Random isotopes in a harmonic chain: the zero-point energy

Atoms of mass 1 on the infinite chain have one displacement x each. A site has 2 neighbours. A bond costs ½K(x_i − x_j)², with K = 1, and each site has a tether 2x². Independently, with probability 1/2, each atom has its mass multiplied by 9.
Bound the quantum ground-state energy per atom, e, with ħ = 1.

Bounds and ranges, including those in percent, are rounded outwards (lower ends down, upper ends up). Gaps and other percentages come from the printed bounds.

Let ξ = 1 or 1/9 be the factor on an atom's inverse mass, so that ξ_k = ⟨ξᵏ⟩ = 5/9, 41/81, 365/729, 3281/6561, 29525/59049. With D the force-constant matrix in mass-weighted coordinates, e = ½ tr √D per atom. This is 1.216006 to 1.216007 if every ξ = 1, and 0.405335 to 0.405336 if every ξ = 1/9. It is jointly concave in the ξ's and, as a trace norm, jointly convex in their square roots. By Jensen's inequality, the uniform crystal with ξ = 5/9 gives e ≤ 0.9064, and that with ξ = 4/9 = ⟨√ξ⟩² gives e ≥ 0.8106. The latter is also the energy of two pure domains, up to rounding.

At most μ₀ = 1 mode per atom can have ω > 0. The moments μ_k = tr Dᵏ per atom are sums over closed walks on the atoms. Staying has the weight 6/m, and stepping along a bond −K/m. Using one atom j times brings a factor ξ_j:
μ₁ = 6ξ₁ = 10/3
μ₂ = 36ξ₂ + 2ξ₁² = 1526/81
μ₃ = 216ξ₃ + 36ξ₁ξ₂ = 9580/81
μ₄ = 1296ξ₄ + 288ξ₁ξ₃ + 146ξ₂² + 4ξ₁²ξ₂ = 5027302/6561
μ₅ = 7776ξ₅ + 2160ξ₁ξ₄ + 2220ξ₂ξ₃ + 60ξ₁²ξ₃ + 60ξ₁ξ₂² ≈ 5068.592

Now 2e sums ω over the modes, and μ_k sums ω²ᵏ. By Hölder's inequality, e ≤ ½√(μ₀μ₁) ≤ 0.9129 and e ≥ ½√(μ₁³/μ₂) ≥ 0.7010. Polynomials that are nonnegative for ω ≥ 0 and have no odd power beyond ω, summed over the modes, do better:
(ω − 1)²(ω − 2.5)²(ω² + 7ω + 14.75) = ω⁶ − 17ω⁴ + 138.1875ω² − 214.375ω + 92.1875 ≥ 0, so 428.75e ≤ 92.1875μ₀ + 138.1875μ₁ − 17μ₂ + μ₃, or e ≤ 0.8183.
ω(ω − 1.5)²(ω − 2.5)²(316ω³ + 2528ω² + 7201ω + 7680) = 316ω⁸ − 5597ω⁶ + 36387.25ω⁴ − 129135.9375ω² + 108000ω ≥ 0, so 216000e ≥ 129135.9375μ₁ − 36387.25μ₂ + 5597μ₃ − 316μ₄, or e ≥ 0.7628.

Such polynomials with n double roots need the moments up to μ_2n, and the best roots are Gauss nodes. The moments are exact, from an expansion in the fluctuations of ξ with the listed number of terms.
n | μ_2n/μ_(2n−1) | terms | e ≥ | e ≤ | gap/upper bound | seconds from n − 1 to n
2 | 6.48 | 66 | 0.766 | 0.818 | 6.4% | 0.003
3 | 6.73 | 182 | 0.8069 | 0.8119 | 0.62% | 0.003
4 | 6.92 | 458 | 0.81037 | 0.81159 | 0.15% | 0.003
5 | 7.07 | 1052 | 0.81079 | 0.81145 | 0.081% | 0.006
6 | 7.19 | 2352 | 0.811316 | 0.811411 | 0.012% | 0.01
8 | 7.35 | 10712 | 0.811397 | 0.811408 | 0.0014% | 0.04
In all, 0.811397 ≤ e ≤ 0.811408.

The random mixture lies 0.089% to 0.091% above two pure domains, so zero-point motion strictly favours demixing. At other probabilities, with n = 15:
probability | μ₁ | μ₂ | e ≥ | e ≤ | excess over domains
0.1 | 82/15 | 34.105 | 1.135205 | 1.135206 | 0.023% to 0.024%
0.25 | 14/3 | 2294/81 | 1.013892 | 1.013893 | 0.054% to 0.055%
0.75 | 2 | 86/9 | 0.608553 | 0.608554 | 0.090% to 0.091%
0.9 | 1.2 | 4.08 | 0.486666 | 0.486667 | 0.054% to 0.055%